Stacking of close-packed layers, with J₁, J₂, J₄ and K

An infinite stack of close-packed layers has each layer in position A, B or C, unlike the one below. Let σᵢ = +1 if the step to layer i is A→B, B→C or C→A, and −1 otherwise. The energy is the sum over i of w = −J₁σᵢ₋₁σᵢ − J₂σᵢ₋₂σᵢ − J₄σᵢ₋₄σᵢ − Kσᵢ₋₃σᵢ₋₂σᵢ₋₁σᵢ. Bound the least energy per layer, E₀, over all sequences, for (J₁, J₂, J₄, K) = (−1, −1, 1, −1), (−3, −1, −3, −8) and (4, −6, −1, −1).

Call a layer h if its two neighbours have the same position, and c otherwise. Then σ changes sign exactly at the h layers, so the letters fix every term. A sequence is a walk v → v′ on 8 states, the last three symbols, and w(x) is the cost of appending x. For any function u, u(v′) − u(v) telescopes, so E₀ ≥ min [w + u(v′) − u(v)] over all steps. Any cycle's mean cost is an upper bound, and the best u reaches the minimum mean cycle.

For (−1, −1, 1, −1), no step is cheaper than appending h to hcc, so E₀ ≥ −1 − 1 − 1 − 1 = −4. Howard's policy iteration chooses one step p from each state, at first the cheapest. It keeps the best cycle, reroutes the states that miss it, and solves u(v) = w − (cycle mean) + u(v′) along p. The next round takes the steps of least w + u(v′). The table gives each round's p, after rerouting, and its u.

v | w(c) | w(h) | p₁ | u₁ | p₂ | u₂
ccc | 2 | −2 | h | 0 | h | 0
cch | 2 | −2 | h | 0 | h | 0
chc | 2 | −2 | c | 2 | c | 2
chh | −2 | 2 | c | 0 | c | 0
hcc | 4 | −4 | h | −2 | h | −2
hch | 0 | 0 | c | 4 | h | 2
hhc | 0 | 0 | c | 0 | c | 0
hhh | 0 | 0 | c | 2 | c | 2

Gaps are relative to the full range of the energy per layer, from the minimum to the maximum mean cycle, 4.
Round 1: repeating (hcch) = 12R gives E₀ ≤ −2. The worst step, hch → chh, gives E₀ ≥ −4, a gap of 50%.
Round 2: repeating (hcch) = 12R gives E₀ ≤ −2. Take u = u₂. Then no excess Δ = w + u(v′) − u(v) + 2 is negative:

v | u | Δ(c) | Δ(h)
ccc | 0 | 4 | 0
cch | 0 | 6 | 0
chc | 2 | 0 | 0
chh | 0 | 0 | 6
hcc | −2 | 8 | 0
hch | 2 | 2 | 0
hhc | 0 | 0 | 4
hhh | 2 | 0 | 2

Δ vanishes along chh → hhc → hcc → cch → chh, which repeats (cchh), the polytype 12R with layers ABCACABCBCAB, so E₀ = K − J₄ = −2. No other cycle ties. A cheapest fault, …(cchh) chh (cchh)…, pays 4 on hhc → hch. Now vary J₄ alone. As E₀ is concave, certificates at the crossings and limits (not shown) prove the whole table.

a ground state | E₀ | range
(chhh) = 8H | (2J₄ − 1)/2 | J₄ ≤ −3/4
(chh) = 9R | (J₄ − 3)/3 | −3/4 ≤ J₄ ≤ 0
(cchh) = 12R | −1 − J₄ | J₄ ≥ 0

For (−3, −1, −3, −8), no step is cheaper than appending h to ccc, so E₀ ≥ −3 − 1 − 3 − 8 = −15.

v | w(c) | w(h) | p₁ | u₁
ccc | 15 | −15 | h | −10
cch | 7 | −7 | h | 0
chc | −7 | 7 | c | −6
chh | −3 | 3 | c | 2
hcc | 9 | −9 | h | −4
hch | 13 | −13 | h | −6
hhc | −1 | 1 | c | 0
hhh | −9 | 9 | c | −4

Round 1: repeating (hcch) = 12R gives E₀ ≤ −5. Take u = u₁. Then no excess Δ = w + u(v′) − u(v) + 5 is negative:

v | u | Δ(c) | Δ(h)
ccc | −10 | 20 | 0
cch | 0 | 6 | 0
chc | −6 | 0 | 12
chh | 2 | 0 | 2
hcc | −4 | 8 | 0
hch | −6 | 18 | 0
hhc | 0 | 0 | 0
hhh | −4 | 0 | 14

Δ vanishes along chh → hhc → hch → chh, which repeats (chh), the polytype 9R with layers ABCBCACAB, so E₀ = (J₁ + J₂ + J₄ + K)/3 = −5. Other cycles, such as (cchh) = 12R, have no excess either. In all, 6 steps on 5 states lie on such cycles. The largest eigenvalue of their adjacency matrix is the root 1.2207 of x⁴ − x − 1, whose logarithm, 0.199, is the residual entropy per layer. Now vary J₂ alone.

a ground state | E₀ | range
(ch) = 4H | 11 + J₂ | J₂ ≤ −47/2
(chh) = 9R | (J₂ − 14)/3 | −47/2 ≤ J₂ ≤ −1
(cchh) = 12R | −5 | −1 ≤ J₂ ≤ 1
(cchhh) = 10H | (−24 − J₂)/5 | 1 ≤ J₂ ≤ 17/2
(ccchhh) = 12H | (−11 − J₂)/3 | 17/2 ≤ J₂ ≤ 35/2
(h) = 2H | 8 − J₂ | J₂ ≥ 35/2

For (4, −6, −1, −1), no step is cheaper than appending c to hhh, so E₀ ≥ −4 − 6 − 1 − 1 = −12.

v | w(c) | w(h) | p₁ | u₁
ccc | 4 | −4 | h | 0
cch | −10 | 10 | c | 0
chc | 0 | 0 | c | 6
chh | −10 | 10 | c | −2
hcc | 2 | −2 | h | 2
hch | −8 | 8 | c | 2
hhc | 2 | −2 | h | 4
hhh | −12 | 12 | c | −4

Round 1: repeating (cch) = 6H gives E₀ ≤ −4. Take u = u₁. Then no excess Δ = w + u(v′) − u(v) + 4 is negative:

v | u | Δ(c) | Δ(h)
ccc | 0 | 8 | 0
cch | 0 | 0 | 12
chc | 6 | 0 | 0
chh | −2 | 0 | 12
hcc | 2 | 4 | 0
hch | 2 | 0 | 8
hhc | 4 | 4 | 0
hhh | −4 | 0 | 16

Δ vanishes along hch → chc → hch, which repeats (ch), the polytype 4H with layers ABCB, so E₀ = J₂ − J₄ − K = −4. Other cycles, such as (cch) = 6H, have no excess either. In all, 5 steps on 4 states lie on such cycles. The largest eigenvalue of their adjacency matrix is the root 1.3247 of x³ − x − 1, whose logarithm, 0.281, is the residual entropy per layer. Now vary J₂ alone.

a ground state | E₀ | range
(ch) = 4H | 2 + J₂ | J₂ ≤ −6
(cch) = 6H | (J₂ − 6)/3 | −6 ≤ J₂ ≤ −3
(ccch) = 8H | −3 | −3 ≤ J₂ ≤ 1
(c) = 3C | −2 − J₂ | J₂ ≥ 1